Effective mass along ∇x from the ground state's density, in a tetragonal lattice with space group P4/m

In the infinite continuum, H = −∇² + (∇²√ρ)/√ρ has ground state √ρ, where

ρ = 1 − 0.25 C₁ + 0.2 C₂
C₁ = cos x cos z + cos y cos z
C₂ = cos(2x − y) + cos(x + 2y)

The coordinates are the phases of the reciprocal basis vectors, in which ∇² = ∂x² + ∂y² + 1.5∂z². For small k along ∇x the lowest band is φ|k|². Bound φ = m/m*, which is also a mean-field condensate's superfluid fraction at this density.

Bounds are rounded outwards (lower ones down, upper ones up). Percentages come from the printed numbers.

For periodic u, the state √ρ exp(iκ(x + u)) has energy κ²J, where J = ⟨ρ|∇(x + u)|²⟩ is a mean over the cell. The best u is exact to order κ², so φ = min J. Term by term, 0.1 ≤ ρ ≤ 1.9, so φ ≥ 0.1. By Cauchy–Schwarz, any conserved current also gives a lower bound. A uniform one gives φ ≥ 1/⟨1/ρ⟩ ≥ 0.91, and straight streamlines (Leggett) the mean of each line's harmonic mean, φ ≥ 0.93. At fixed x, ρ averages to 1, so no u(x) improves on φ ≤ 1.

Any u has a residual r = ∇·ρ∇(x + u), and correcting it would lower J by exactly ⟨r (−∇·ρ∇)⁻¹ r⟩. Replacing ρ there by its extremes puts the minimum between J − R/0.1 and J − R/1.9, where R = ⟨r (−∇²)⁻¹ r⟩. These 21 waves are needed, with −∇²f = tf:

wave | t | mean square
f₁ = sin x cos z | 2.5 | 1/4
f₂ = sin(2x − y) | 5 | 1/2
f₃ = sin(x + 2y) | 5 | 1/2
f₄ = sin(x + y) | 2 | 1/2
f₅ = sin(x − y) | 2 | 1/2
f₆ = sin(x + y) cos z | 3.5 | 1/4
f₇ = sin(x − y) cos z | 3.5 | 1/4
f₈ = sin 2x | 4 | 1/2
f₉ = sin 2x cos z | 5.5 | 1/4
f₁₀ = sin 2y cos z | 5.5 | 1/4
f₁₁ = sin(x + y) cos 2z | 8 | 1/4
f₁₂ = sin(x − y) cos 2z | 8 | 1/4
f₁₃ = sin(2x + 2y) cos z | 9.5 | 1/4
f₁₄ = sin(2x − 2y) cos z | 9.5 | 1/4
f₁₅ = sin(3x + y) | 10 | 1/2
f₁₆ = sin 2x cos 2z | 10 | 1/4
f₁₇ = sin(x − 3y) | 10 | 1/2
f₁₈ = sin(3x − y) cos z | 11.5 | 1/4
f₁₉ = sin(x + 3y) cos z | 11.5 | 1/4
f₂₀ = sin(4x − 2y) | 20 | 1/2
f₂₁ = sin(2x + 4y) | 20 | 1/2

∇x·∇C₁ = −f₁ and ∇x·∇C₂ = −2 f₂ − f₃. So u = 0 has r = 0.25 f₁ − 0.4 f₂ − 0.2 f₃ and R = 0.25²×(1/4)/2.5 + 0.4²×(1/2)/5 + 0.2²×(1/2)/5 ≈ 0.02625, giving 0.737 ≤ φ ≤ 0.987, which gains nothing from below. Next vary u in f₁, f₂ and f₃.

−∇·(C₁∇f₁) = (1/4) f₄ + (1/4) f₅ + (1/2) f₈ + f₁₁ + f₁₂ + (5/4) f₁₆
−∇·(C₂∇f₁) = −(1/4) f₇ − (3/4) f₁₀ + (7/4) f₁₃ + (9/4) f₁₈
−∇·(C₁∇f₂) = (3/2) f₇ + 2 f₉ + 3 f₁₄ + (7/2) f₁₈
−∇·(C₂∇f₂) = (5/2) f₁₅ + (5/2) f₁₇ + 5 f₂₀
−∇·(C₁∇f₃) = (3/2) f₆ + 2 f₁₀ + 3 f₁₃ + (7/2) f₁₉
−∇·(C₂∇f₃) = (5/2) f₁₅ − (5/2) f₁₇ + 5 f₂₁

With coefficients c₁, c₂ and c₃, J = 1 − 0.125 c₁ + 0.4 c₂ + 0.2 c₃ + 0.625 c₁² + 2.5 c₂² + 2.5 c₃². Near its minimum, u = 0.1 f₁ − 0.08 f₂ − 0.04 f₃ has J ≈ 0.9738 and
r = 0.00625 f₄ + 0.00625 f₅ − 0.015 f₆ − 0.025 f₇ + 0.0125 f₈ − 0.04 f₉ − 0.005 f₁₀ + 0.025 f₁₁ + 0.025 f₁₂ − 0.065 f₁₃ − 0.06 f₁₄ + 0.06 f₁₅ + 0.03125 f₁₆ + 0.02 f₁₇ − 0.115 f₁₈ − 0.035 f₁₉ + 0.08 f₂₀ + 0.04 f₂₁.
Then R ≈ 0.00116 (its largest parts being 25% from f₁₈, 16% from f₁₅ and 14% from f₂₀), so 0.962 ≤ φ ≤ 0.974. The best u has the symmetry of ∇x·∇ρ, and all such waves up to a cutoff give:

symmetrized waves in u | J ≤ | φ ≥ | φ ≤ | width/(1 − φ) | time
14 with t ≤ 5 | 0.974 | 0.962 | 0.974 | 43% | 28 ms
36 with t ≤ 10 | 0.9731 | 0.9671 | 0.9728 | 21% | 2 ms
86 with t ≤ 18.5 | 0.9727 | 0.9701 | 0.9726 | 9.0% | 2 ms
192 with t ≤ 33.5 | 0.97236 | 0.97225 | 0.97236 | 0.40% | 5 ms
426 with t ≤ 58 | 0.972341 | 0.972326 | 0.972340 | 0.051% | 14 ms

So 1.028446 ≤ m*/m ≤ 1.028462. Second order in ρ − 1 gives 1 − 0.02625, which is provably too high, by about 5.1% of 1 − φ. Along ∇z, φ lies in [0.9803, 0.9804], so that direction is lighter.

Changing the modulation gives:

ρ | second order | certified φ
1 − 0.125 C₁ + 0.1 C₂ | 0.9934 | [0.9933, 0.9934]
1 + 0.2 C₂ | 0.9800 | [0.9795, 0.9796]
1 − 0.25 C₁ | 0.9938 | [0.9936, 0.9937]